The magnetization curve of the spin-(½, 1) Heisenberg comb

Each cell n ∈ ℤ has spins aₙ and bₙ of lengths ½ and 1 (ħ = 1), and

H = H₀ − h Sᶻ_total, with H₀ = Σₙ [−aₙ·aₙ₊₁ + aₙ·bₙ].

Bound M, the ground state's Sᶻ per cell, for h ≥ 0.

Bounds on energies, M and h are rounded outwards (lower ones down, upper ones up). Widths come from the printed bounds.

Let e(h) be the ground-state energy per cell. At h = 1, the translates of

K = −0.5 a₁·a₂ − 0.5 a₂·a₃ + 0.13 a₁·b₁ + 0.74 a₂·b₂ + 0.13 a₃·b₃ − 0.21 aᶻ₁ − 0.58 aᶻ₂ − 0.21 aᶻ₃ − 0.17 bᶻ₁ − 0.66 bᶻ₂ − 0.17 bᶻ₃

add up to H. The lowest sectors of K begin at −1.423 for total Sᶻ = ½ (48 states), −1.6011 for 3/2 (35), −1.6002 for 5/2 (18) and −1.564 for 7/2 (6). So e(1) ≥ −1.6011.

Below, L ≤ e comes in the same way from clusters of up to seven spins, with the best added operator that cancels between translates. These are separate certificates, which are not printed, and L(1) = −1.594 improves on the bound from K. A matrix-product state with ⟨H₀⟩ ≤ ε and magnetization m (both rounded safely) gives e ≤ U = ε − hm, rounded up. Reversing all spins shows that M ≥ 0 for h > 0. A ground state at h is a trial state at h′, so (h′ − h)M ≤ U(h) − L(h′), and the best h′ on each side gives the last column. A cluster certificate proves M = 1.5 for h > 1.501.

h | ε | m | U | L | proved M
0 | −1.0924 | 0.5 | −1.0924 | −1.094 | within ±0.51
0.2 | −1.0924 | 0.5 | −1.1924 | −1.194 | 0.492 to 0.502
0.4 | −1.0924 | 0.5 | −1.2924 | −1.294 | 0.4960 to 0.5027
0.6 | −1.0924 | 0.5 | −1.3924 | −1.394 | 0.4973 to 0.5040
0.8 | −1.0924 | 0.5 | −1.4924 | −1.494 | 0.498 to 0.508
1 | −1.0924 | 0.5 | −1.5924 | −1.594 | 0.498 to 0.544
1.2 | −0.9306 | 0.6372 | −1.6952 | −1.7012 | 0.50 to 0.92
1.4 | −0.2913 | 1.1287 | −1.8714 | −1.8778 | 0.85 to 1.40
1.6 | 0.25 | 1.5 | −2.15 | −2.15 | 1.5

The trial energy −1.0924 − 0.5h exceeds L(0) by at most 0.0016 and L(1) by at most 0.0016, so 0.5 − 0.0016/h ≤ M ≤ 0.5 + 0.0016/(1 − h) in between. For 0.25 ≤ h ≤ 0.75, this keeps M within 0.493 to 0.507, where 1/2 is 1/3 of saturation. The trial state at h = 0 has, averaged over n, ⟨aᶻₙ⟩ = −0.255, ⟨bᶻₙ⟩ = 0.755, ⟨aₙ·aₙ₊₁⟩ = 0.142 and ⟨aₙ·bₙ⟩ = −0.951.

At h = 0.6, the rows 0 and 1 give (−1.094 + 1.3924)/0.6 ≤ M ≤ (−1.3924 + 1.594)/0.4. That interval depends on the cluster (a run of sites in the order a₁, b₁, a₂, …) as follows.

best of up to three clusters of each length, by the sum of both L | L(0) | L(1) | M(0.6) | width, as a part of saturation | time
a₁b₁a₂ | −1.25001 | −1.634 | 0.23 to 0.61 | 25% | 0.07 s
a₁…b₂ | −1.124 | −1.624 | 0.44 to 0.58 | 9.3% | 0.1 s
b₁…b₃ | −1.1008 | −1.6022 | 0.486 to 0.525 | 2.6% | 0.2 s
b₁…a₄ | −1.099 | −1.599 | 0.489 to 0.517 | 1.9% | 0.3 s
first table (up to 7 spins) | −1.094 | −1.594 | 0.4973 to 0.5040 | 0.45% | 2 s

The rounded table can't prove an exactly flat plateau, but it limits how wide one can be. A state of magnetization M has ⟨H₀⟩ ≥ L + hM for every row of the first table. To be a ground state it must lie at or below every trial energy, which is possible only between the fields listed here for chosen values of M.

M | ⟨H₀⟩ ≥ | lowest h | highest h
0 | −1.094 | 0 | (−1.0924 + 1.094)/0.5 ≤ 0.01
1/2 | −1.094 | 0 | (−0.9306 + 1.094)/(0.6372 − 0.5) ≤ 1.20
1 | −0.4778 | (−0.4778 + 0.9306)/(1 − 0.6372) ≥ 1.24 | (−0.2913 + 0.4778)/(1.1287 − 1) ≤ 1.45